Ising model on the NbO net, with J₁, J₂ and J₃

The infinite NbO net consists of the integer points (x, y, z) with one or two odd coordinates, with metric R² = x² + y² + z². Each site has a spin σ = ±1, and H = Σ J σᵢσⱼ, counting each pair once, with couplings labelled by symmetry class.

class | R² | example | pairs per site
1 | 1 | (1,0,0) to (1,1,0) | 2
2 | 2 | (1,0,0) to (0,1,0) | 4
3 | 3 | (1,1,0) to (0,0,1) | 4

Bound the ground-state energy per site, E₀, for (J₁, J₂, J₃) = (−8, 5, −1), (5, 4, 1), (−3, 1, 1) and (5, 3, −1).

With spatial averages C = ⟨σᵢσⱼ⟩, the energy per site is E = 2J₁C₁ + 4J₂C₂ + 4J₃C₃. An inequality that holds in every state of a small cluster can be averaged over all the cluster's symmetry images. That makes it a linear constraint on these moments in any configuration, periodic or not. Below, a, b, c, … are the values on a cluster's sites, in order, and brackets give the classes of their pairs. Each step adds a constraint that the last optimum violates, and minimizes E again. The steps were picked from a wider search, with the final certificate known.

For (−8, 5, −1), E = −16C₁ + 20C₂ − 4C₃. Term by term, E ≥ −40 at the moments (C₁, C₂, C₃) = (1, −1, 1).
On the right triangle a (1,0,0), b (0,1,0), c (1,1,0) [ac, bc in class 1; ab in 2], ⟨(a+b−c)²⟩ = 3 − 4C₁ + 2C₂ ≥ 1, as the sum is odd, so L₁ = 1 − 2C₁ + C₂ ≥ 0. It was −2 at the last optimum; now linear programming gives E ≥ −24 at (0, −1, 1).
On the equilateral triangle a (1,0,0), b (0,1,0), c (0,0,1) [all pairs in class 2], (a+b+c)² ≥ 1 gives L₂ = 1 + 3C₂ ≥ 0. It was −2; now E ≥ −16 at (1/3, −1/3, 1).
On (1,0,0), (1,1,0), (0,0,1) [ab in 1; ac in 2; bc in 3], (a−b+c)² ≥ 1 gives L₃ = 1 − C₁ + C₂ − C₃ ≥ 0. It was −2/3; now E ≥ −40/3 at (1/3, −1/3, 1/3).
On a (1,0,0), b (0,1,0), c (1,1,0), d (0,0,1), e (1,0,1) [ac, ae, bc, de in 1; ab, ad, bd, ce in 2; be, cd in 3], ⟨(a+b−c+d−e)²⟩ = 5 − 8C₁ + 8C₂ − 4C₃ ≥ 1, so L₄ = 1 − 2C₁ + 2C₂ − C₃ ≥ 0. It was −2/3; now E ≥ −32/3 at (1/3, −1/3, −1/3).
The certificate is E + 32/3 = 4L₁ + (8/3)L₂ + 4L₄, in which no term is negative. From above, a search of periodic cells suggests σ = +1 only at (0,0,1), (1,0,1), with periods (2,0,0), (0,2,0), (0,0,2) (6-site cell). Per cell 4 of 12, 16 of 24 and 16 of 24 pairs are antiparallel, which matches the optimum, so E₀ = −32/3.
Relative to the ordering energy (a uniformly random configuration’s energy minus this one’s), 32/3, the gap went 275%, 125%, 50%, 25%, 0, and dropping one constraint reopens it to 25% (L₁), 50% (L₂) or 25% (L₄). For general couplings the multipliers are 4J₃ − J₁ on L₁, (J₁ + 4J₂ + 4J₃)/3 on L₂ and −4J₃ on L₄. Varying J₃ alone, the proof holds for −2 ≤ J₃ ≤ 0. Below −2 the structure is beaten by σ = +1 only where x + z ≡ 0 mod 2 (3-site cell), with moments (−1/3, −1/3, 1). Above 0 it is beaten by σ = −1 only where y ≡ 0 mod 2 (6-site cell), with moments (1/3, −1/3, −1).

For (5, 4, 1), E = 10C₁ + 16C₂ + 4C₃. With L₁ to L₄, E ≥ −58/3 at (−1, −1/3, −1).
On the sites of L₁, (a+b+c)² ≥ 1 gives L₅ = 1 + 2C₁ + C₂ ≥ 0. It was −4/3; now E ≥ −38/3 at (−1/3, −1/3, −1).
On the sites of L₃, (a+b+c)² ≥ 1 gives L₆ = 1 + C₁ + C₂ + C₃ ≥ 0. It was −2/3; now E ≥ −10 at (−1/3, −1/3, −1/3).
On the sites of L₄, ⟨(a+b+c+d+e)²⟩ = 5 + 8C₁ + 8C₂ + 4C₃ ≥ 1, so L₇ = 1 + 2C₁ + 2C₂ + C₃ ≥ 0. It was −2/3; now E ≥ −22/3 at (−1/3, −1/3, 1/3).
The certificate is E + 22/3 = (7/3)L₂ + L₅ + 4L₇. Take σ = −1 only at (1,0,0), (0,1,0), (0,1,1), with periods (2,0,0), (0,2,0), (0,0,2) (6-site cell). Per cell 8 of 12, 16 of 24 and 8 of 24 pairs are antiparallel, which matches the optimum, so E₀ = −22/3.
Relative to the ordering energy, 22/3, the gap went 164%, 73%, 36%, 0, and dropping one constraint reopens it to 16% (L₂), 9.1% (L₅) or 36% (L₇). As C₁ = −1/3 − (1/6)L₂ + (1/2)L₅, any configuration within ε of E₀ has −1/3 − (1/14)ε ≤ C₁ ≤ −1/3 + (1/2)ε.

For (−3, 1, 1), E = −6C₁ + 4C₂ + 4C₃. With L₁ to L₇, E ≥ −22/3 at (1/3, −1/3, −1).
The certificate is E + 22/3 = 3L₁ + (1/3)L₂ + 4(1 + C₃). Take σ = −1 only where y ≡ 0 mod 2 (6-site cell). Per cell 4 of 12, 16 of 24 and 24 of 24 pairs are antiparallel, which matches the optimum, so E₀ = −22/3.
Relative to the ordering energy, 22/3, dropping one constraint reopens the gap to 36% (L₁). Dropping just L₂ costs nothing. The simpler choice of σ = +1 everywhere has moments (1, 1, 1), so the certificate's nonzero terms are L₂ = 4 and 1 + C₃ = 2, and it lies (1/3)·4 + 4·2 = 28/3 above the lower bound.

For (5, 3, −1), E = 10C₁ + 12C₂ − 4C₃. With L₁ to L₇, E ≥ −34/3 at (−1/3, −1/3, 1).
The certificate is E + 34/3 = (7/3)L₂ + 5L₅ + 4(1 − C₃). Take σ = +1 only where x + z ≡ 0 mod 2 (3-site cell). Per cell 4 of 6, 8 of 12 and 0 of 12 pairs are antiparallel, which matches the optimum, so E₀ = −34/3.
Relative to the ordering energy, 34/3, dropping one constraint reopens the gap to 29% (L₅). Dropping just L₂ costs nothing. For general couplings the multipliers are (4J₂ − J₁)/3 on L₂, J₁ on L₅ and −4J₃ on (1 − C₃). Varying J₃ alone, the proof holds for J₃ ≤ 0. Above 0 the structure is beaten by σ = −1 only at (1,0,0), (0,1,0), (0,1,1), with periods (2,0,0), (0,2,0), (0,0,2) (6-site cell), with moments (−1/3, −1/3, 1/3).

The searches whose results were kept took 0.9 s.